A ladder of bounds on the lowest ¹Σg⁺, ³Σu⁺ and ¹Σu⁺ levels of He₅⁸⁺ (line, R = 1.25 bohr)

Two electrons move in the continuum around fixed nuclei: He(1), He(2), He(3), He(4) and He(5) lie on a line in that order, with spacing R, where R = 1.25. In atomic units Ĥ = h₁ + h₂ + 1/r₁₂, with h = −∇²/2 − 2/r_He(1) − 2/r_He(2) − 2/r_He(3) − 2/r_He(4) − 2/r_He(5). Energies omit the nuclear repulsion, 4·4/1.25 + 3·4/2.5 + 2·4/3.75 + 4/5 ≈ 20.533. The point group is D∞h, of whose rotations about the z axis only multiples of 45° are used to sort the states. In each of the sectors ¹Σg⁺ (totally symmetric), ³Σu⁺ (transforming like z) and ¹Σu⁺, the levels are E₀ ≤ E₁ ≤ …, with each multiplet counted once. Enclose E₀.

Bounds are rounded outwards (lower ones and ρ down, upper ones up). Percentage gaps come from the printed numbers.

The simplest bound unites the centres. With the hydrogen-like g_A = −∇²/2 − 10/r_A, h = (1/5)g_He(1) + (1/5)g_He(2) + (1/5)g_He(3) + (1/5)g_He(4) + (1/5)g_He(5), so dropping the repulsion and filling each g's shells gives at least −100 for singlets (1s²) and −62.5 for triplets (1s 2s). The states of h below −2.4 are counted by the eigenvalues above 1 of its Birman–Schwinger kernel. Expanding that in 3250 Sturmians, with a bound on the rest, shows that eigenvalue number 24 is at most 0.99, so there are only 23: 5×σg + 4×σu + 3×πu + 2×πg + δg + δu. Gaussian orbitals |i⟩ approximate those, and 2×σg + 2×σu + πg + πu more allow for correlation. Bounds on their residuals prove h ≥ Σ eᵢ|i⟩⟨i| − 2.4(1 − P), where P projects on all 31. These are the main ones used below, with their radius about the centre of charge, their mean inverse distance from each kind of centre (which shows where they sit) and their e:

orbital | √⟨r²⟩ | ⟨1/r_He(1)⟩ | ⟨1/r_He(2)⟩ | ⟨1/r_He(3)⟩ | e
1σg | 1.05 | 0.46 | 1.02 | 1.63 | −7.074
1σu | 1.58 | 0.62 | 1.24 | 0.75 | −6.467
2σg | 1.80 | 0.76 | 0.88 | 1.13 | −5.809
2σu | 2.34 | 1.07 | 0.68 | 0.56 | −4.963
3σg | 2.2 | 0.94 | 0.86 | 0.82 | −4.547

¹Σg⁺ has 7·8/2 (σg⊗σg) + 6·7/2 (σu⊗σu) + 4·5/2 (πu⊗πu) + 3·4/2 (πg⊗πg) + 1·2/2 (δg⊗δg) + 1·2/2 (δu⊗δu) = 67 configurations. ³Σu⁺ has 7·6 (σg⊗σu) + 4·3 (πu⊗πg) + 1·1 (δg⊗δu) = 55 configurations. ¹Σu⁺ has 7·6 (σg⊗σu) + 4·3 (πu⊗πg) + 1·1 (δg⊗δu) = 55 configurations. Without repulsion a configuration has its bare energy, the sum of its e. A state with an electron outside P is only known to lie above −7.074 − 2.4 = −9.474, a ceiling on every bound from these orbitals. Bazley's projection restores part of the repulsion: by Cauchy–Schwarz, 1/r₁₂ is at least the operator that is (Q r₁₂ Q)⁻¹ on a set Q of configurations and 0 elsewhere, so that replacement lowers every level.

Alone in Q, a configuration is lifted by 1/⟨r₁₂⟩, which is less than its true ⟨1/r₁₂⟩, while the others stay at their bare energies. The lowest few are:

sector | configuration | bare | ⟨r₁₂⟩ | bare + 1/⟨r₁₂⟩ | ⟨1/r₁₂⟩
¹Σg⁺ | (1σg)² | −7.074 − 7.074 = −14.148 | 1.325 | −13.39 | 1.05
¹Σg⁺ | (1σu)² | −6.467 − 6.467 = −12.934 | 1.938 | −12.42 | 0.858
¹Σg⁺ | 1σg 2σg | −7.074 − 5.809 = −12.883 | 1.758 | −12.31 | 0.980
¹Σg⁺ | 1σg 3σg | −7.074 − 4.547 = −11.621 | 2.182 | −11.16 | 0.754
³Σu⁺ | 1σg 1σu | −7.074 − 6.467 = −13.541 | 2.142 | −13.07 | 0.544
³Σu⁺ | 1σu 2σg | −6.467 − 5.809 = −12.276 | 2.675 | −11.90 | 0.489
³Σu⁺ | 1σg 2σu | −7.074 − 4.963 = −12.037 | 2.380 | −11.62 | 0.507
³Σu⁺ | 1σu 3σg | −6.467 − 4.547 = −11.014 | 2.416 | −10.60 | 0.549
¹Σu⁺ | 1σg 1σu | −7.074 − 6.467 = −13.541 | 1.286 | −12.76 | 1.06
¹Σu⁺ | 1σu 2σg | −6.467 − 5.809 = −12.276 | 1.498 | −11.61 | 0.977
¹Σu⁺ | 1σg 2σu | −7.074 − 4.963 = −12.037 | 2.327 | −11.61 | 0.634
¹Σu⁺ | 1σu 3σg | −6.467 − 4.547 = −11.014 | 2.313 | −10.58 | 0.805

With Q made of all configurations of the lowest orbitals (95 s in all), each sector's first two levels are bounded as follows:

orbitals | size of Q in ¹Σg⁺ | E₀ ≥ | E₁ ≥ | size of Q in ³Σu⁺ | E₀ ≥ | E₁ ≥ | size of Q in ¹Σu⁺ | E₀ ≥ | E₁ ≥
1 | 1 | −13.394 | −12.934 | 0 | −13.541 | −12.276 | 0 | −13.541 | −12.276
2 | 2 | −13.368 | −12.883 | 1 | −13.075 | −12.276 | 1 | −12.764 | −12.276
3 | 4 | −13.341 | −12.394 | 2 | −13.050 | −12.037 | 2 | −12.747 | −12.037
4 | 6 | −13.338 | −12.372 | 4 | −13.040 | −11.830 | 4 | −12.718 | −11.630
7 | 10 | −13.329 | −12.355 | 6 | −13.038 | −11.820 | 6 | −12.707 | −11.584
12 | 17 | −13.319 | −12.348 | 10 | −13.037 | −11.819 | 10 | −12.697 | −11.579
23 | 36 | −13.314 | −12.340 | 27 | −13.033 | −11.810 | 27 | −12.685 | −11.565
26 | 54 | −13.305 | −12.330 | 42 | −13.032 | −11.806 | 42 | −12.677 | −11.554
31 | 67 | −13.302 | −12.324 | 55 | −13.031 | −11.804 | 55 | −12.667 | −11.544

For a normalized ψ of K symmetrized correlated Gaussians, λ = ⟨Ĥ⟩ is an upper bound and r = (Ĥ − λ)ψ is the residual. If λ < ρ ≤ E₁, then (Ĥ − E₀)(Ĥ − ρ) ≥ 0, which gives Temple's E₀ ≥ λ − ‖r‖²/(ρ − λ). Even with half its kinetic energy, h is certified to stay above −10.9. So with T the electrons' kinetic energy and any s > 0, Ĥ + c ≥ (T + s)/2 for c = 21.8 + s/2. Dividing the product by Ĥ + c discounts the residual's short wavelengths, and gives the weighted bound E₀ ≥ λ − μ(ρ + c)/(ρ − λ) for a certified μ ≥ 2⟨r|(T + s)⁻¹|r⟩. Both norms are rounded up far enough to cover the rounding of λ.

¹Σg⁺ has ρ = −12.324, s = 5 and c = 24.3:

K | λ | ‖r‖² | μ | Temple's bound | weighted bound | seconds
4 | −13.062 | 9.92 | 0.277 | −26.6 | −17.558 | 0.3
8 | −13.190 | 6.99 | 0.120 | −21.27 | −14.850 | 0.6
16 | −13.243 | 5.30 | 0.0464 | −19.02 | −13.848 | 1.3
32 | −13.263 | 3.14 | 0.0122 | −16.61 | −13.419 | 2.8
64 | −13.2676 | 1.38 | 0.00184 | −14.74 | −13.2910 | 8.7
128 | −13.26835 | 0.580 | 0.000187 | −13.883 | −13.27073 | 29
256 | −13.268421 | 0.212 | 1.53×10⁻⁵ | −13.493 | −13.268616 | 110

In the last row ρ − λ = 0.944421, so the weighted bound subtracts 1.53×10⁻⁵·11.976/0.944421 ≤ 0.000195.

³Σu⁺ has ρ = −11.804, s = 5 and c = 24.3:

K | λ | ‖r‖² | μ | Temple's bound | weighted bound | seconds
4 | −12.815 | 8.50 | 0.241 | −21.23 | −15.794 | 0.3
8 | −12.950 | 7.49 | 0.120 | −19.49 | −14.259 | 0.6
16 | −13.003 | 5.02 | 0.0389 | −17.19 | −13.409 | 1.5
32 | −13.0193 | 2.79 | 0.00844 | −15.32 | −13.1061 | 3.3
64 | −13.0226 | 1.27 | 0.00128 | −14.07 | −13.0358 | 8.9
128 | −13.02308 | 0.514 | 0.000114 | −13.445 | −13.02425 | 30
256 | −13.023121 | 0.221 | 1.11×10⁻⁵ | −13.205 | −13.023235 | 120

In the last row ρ − λ = 1.219121, so the weighted bound subtracts 1.11×10⁻⁵·12.496/1.219121 ≤ 0.000114.

¹Σu⁺ has ρ = −11.544, s = 5 and c = 24.3:

K | λ | ‖r‖² | μ | Temple's bound | weighted bound | seconds
4 | −12.377 | 10.3 | 0.292 | −24.8 | −16.849 | 0.4
8 | −12.531 | 8.09 | 0.153 | −20.73 | −14.509 | 0.8
16 | −12.598 | 5.20 | 0.0532 | −17.54 | −13.242 | 1.8
32 | −12.620 | 3.22 | 0.0134 | −15.62 | −12.779 | 4.2
64 | −12.6256 | 1.69 | 0.00210 | −14.19 | −12.6504 | 11
128 | −12.62648 | 0.652 | 0.000210 | −13.229 | −12.62896 | 34
256 | −12.626553 | 0.229 | 1.96×10⁻⁵ | −12.839 | −12.626784 | 120

In the last row ρ − λ = 1.082553, so the weighted bound subtracts 1.96×10⁻⁵·12.756/1.082553 ≤ 0.000231.

Here are the lower bounds together. In brackets is each one's gap to the best upper bound, relative to the ionization energy (the ion's ground energy, from a separate trial function, less this level's upper bound: −7.073 + 13.268 = 6.195 for ¹Σg⁺, −7.073 + 13.023 = 5.950 for ³Σu⁺, −7.073 + 12.626 = 5.553 for ¹Σu⁺).

method | ¹Σg⁺ | ³Σu⁺ | ¹Σu⁺
united centres | −100 (1400%) | −62.5 (832%) | −100 (1573%)
bare | −14.148 (14%) | −13.541 (8.7%) | −13.541 (16%)
Bazley, one configuration | −13.394 (2.0%) | −13.075 (0.87%) | −12.764 (2.5%)
Bazley, 31 orbitals | −13.302 (0.54%) | −13.031 (0.13%) | −12.667 (0.73%)
Temple | −13.493 (3.6%) | −13.205 (3.1%) | −12.839 (3.8%)
weighted | −13.268616 (0.0031%) | −13.023235 (0.0019%) | −12.626784 (0.0042%)
E₀ ∈ | [−13.268616, −13.268421] | [−13.023235, −13.023121] | [−12.626784, −12.626553]

³Σu⁺ − ¹Σg⁺ is in [0.245186, 0.245495], and the first row whose bound on ³Σu⁺ proves that order is "Bazley, one configuration". ¹Σu⁺ − ¹Σg⁺ is in [0.641637, 0.642063], and the first row whose bound on ¹Σu⁺ proves that order is "Bazley, one configuration". Adding at least 20.533 for the centres puts ¹Σg⁺ above 7.264, at least 11.264 above separated ground-state He⁺ + He⁺ + He²⁺ + He²⁺ + He²⁺ (−2 − 2 = −4). Adding at least 20.533 for the centres puts ³Σu⁺ above 7.509, at least 11.509 above separated ground-state He⁺ + He⁺ + He²⁺ + He²⁺ + He²⁺. The lowest triplet is ³Σu⁺, as the same methods give ³Σg⁺ ≥ −12.326, ³Πu ≥ −10.728, ³Πg ≥ −10.299 and at least −9.551 in every other sector. The last trial functions have these means, which are not bounds (Σ runs over the electrons, and equivalent centres are averaged):

state | kinetic energy | r₁₂ | 1/r₁₂ | Σ1/r_He(1) | Σ1/r_He(2) | Σ1/r_He(3)
¹Σg⁺ | 3.979 | 1.83 | 0.722 | 1.008 | 2.145 | 2.679
³Σu⁺ | 4.422 | 2.36 | 0.487 | 1.131 | 2.272 | 2.160
¹Σu⁺ | 4.364 | 1.67 | 0.779 | 1.151 | 2.018 | 2.548